³⁵S in the s1/2–d3/2 shell model with a quadrupole force, spin 1/2

³⁵S is modelled as two protons and five neutrons outside an inert ²⁸Si core, in the finite basis of the orbits 1s1/2 and 0d3/2 at ε = 0 and 1.3 MeV. They interact only through the force −0.25 MeV·(r₁r₂/b²)² P₂(cos θ₁₂) between distinct nucleons, for oscillator orbitals of length b. Bound E, the lowest of the 6 levels with spin I = 1/2.

Bounds are rounded outwards (lower ones down, upper ones up). Gaps come from the printed numbers.

Diagonal elements of the interaction V, in MeV:
s1/2–s1/2, J = 0, 1: 0, 0
s1/2–d3/2, J = 1, 2: −0.50, −0.10 (T = 0) and 0.50, 0.10 (T = 1)
d3/2–d3/2, J = 0…3: −0.61, −0.12, 0.37, −0.12
Between J = 0 pairs in s1/2, d3/2, V ≈ [0, −0.71; −0.71, −0.61].

Average over all determinants of protons (s1/2)², neutrons (s1/2)² (d3/2)³. Pair counts times means of the unrounded V, isospin 0 then 1, are 3·(−0.250) + 9·0.250 for s1/2–d3/2 and 3·0.204 for d3/2–d3/2, with a mean of 0 for the other 6 pairs. With Σε = 3.9, this centroid, taken without regard to spin, is 6.01.

H is the sum over 21 pairs of V + (ε₁ + ε₂)/6, whose lowest eigenvalues, with their (J, T), are at least −0.803 (0, 1), −0.788 (1, 0), −0.042 (1, 0) and 0.116 (2, 0). So E ≥ 21·(−0.803) ≥ −16.87. By Sasaki's bound one pair state holds at most (7 − 1)/2 = 3 pairs, so filling the multiplets gives E ≥ 9·(−0.803) + 9·(−0.788) + 3·(−0.042) ≥ −14.45.

Minimizing ⟨H⟩ over two-body density matrices that obey necessary conditions gives a lower bound. Coupled to good angular momentum, the matrix has 15 entries, with ⟨I²⟩ = 3/4 and ⟨T²⟩ ≥ 15/4. D, Q and G require ⟨O†O⟩ ≥ 0 for O = aa, a†a† and a†a, and T1 and T2 require ⟨O†O + OO†⟩ ≥ 0 for a†a†a† and a†a†a, in blocks labelled by the rank and isospin of O. Where a row's optimum clearly violates a block not yet imposed, one is named. The last row gives up isospin averaging, to fix exactly Z = 2 valence protons.
conditions | blocks, largest size | E ≥ | gap | violated eigenvalue | time
D | 6, 3 | −7.31 | 1295% | G(1, 0): −4.2 | 10 ms
DQ | 12, 3 | 0.71 | 553% | G(1, 0): −0.75 | 10 ms
DG | 14, 4 | 3.80 | 267% | Q(1, 0): −0.10 | 20 ms
DQG | 20, 4 | 4.32 | 219% | T1(1/2, 1/2): −0.14 | 20 ms
+T1 | 27, 5 | 4.74 | 180% | T2(1/2, 1/2): −0.025 | 30 ms
+T2 | 36, 17 | 4.76 | 178% | – | 70 ms
+sharp Z | 40, 33 | 5.91 | 71% | – | 0.3 s
From above, diagonalization (21 states, 10 ms) gives 6.68. So 5.91 ≤ E ≤ 6.68 MeV, with the lower bound from the +sharp Z row, whose own certificate isn't printed. Gaps to that upper bound are shares of 1.08 MeV, the depth of V's lowest eigenvalue.

In the trial state, the DQG certificate's squares make up its gap of 2.36 MeV (Q 44%, G 43%, D 13%). Of its 8 G blocks, these matter most. Listed, from unrounded values, are the lowest eigenvalue at the DQ optimum, the MeV lost if the block is dropped, its squares' value in the trial state, and the main transitions in its leading square.
block | eigenvalue | loss | value | transitions
(1, 0) | −0.75 | 1.6 | 0.88 | 68% d3/2→s1/2, 15% s1/2→s1/2, 10% s1/2→d3/2
(3, 0) | −0.38 | 0.0087 | 0.05 | 100% d3/2→d3/2

The orbits' occupations (uncertified), and the number of pairs in the fullest J = 0 isotriplet:
optimum | s1/2 | d3/2 | pairs
DQ | 2.79 | 4.21 | 5.34
DQG | 3.45 | 3.55 | 2.63
+T1 | 3.53 | 3.47 | 2.71
+T2 | 3.55 | 3.45 | 2.70
diagonalization | 2.83 | 4.17 | 1.52

The lowest level of each of these spins, with the same H, has these two lower bounds and upper bound:
I | DQG | +T2, proton number fixed exactly | E ≤
1/2 | 4.32 | 5.91 | 6.68
3/2 | 4.75 | 5.52 | 5.54
5/2 | 5.50 | 6.34 | 6.80
7/2 | 6.56 | 7.51 | 7.52
Above the I = 3/2 level, I = 1/2 lies at 0.37 to 1.16, I = 5/2 lies at 0.80 to 1.28 and I = 7/2 lies at 1.97 to 2.00 MeV.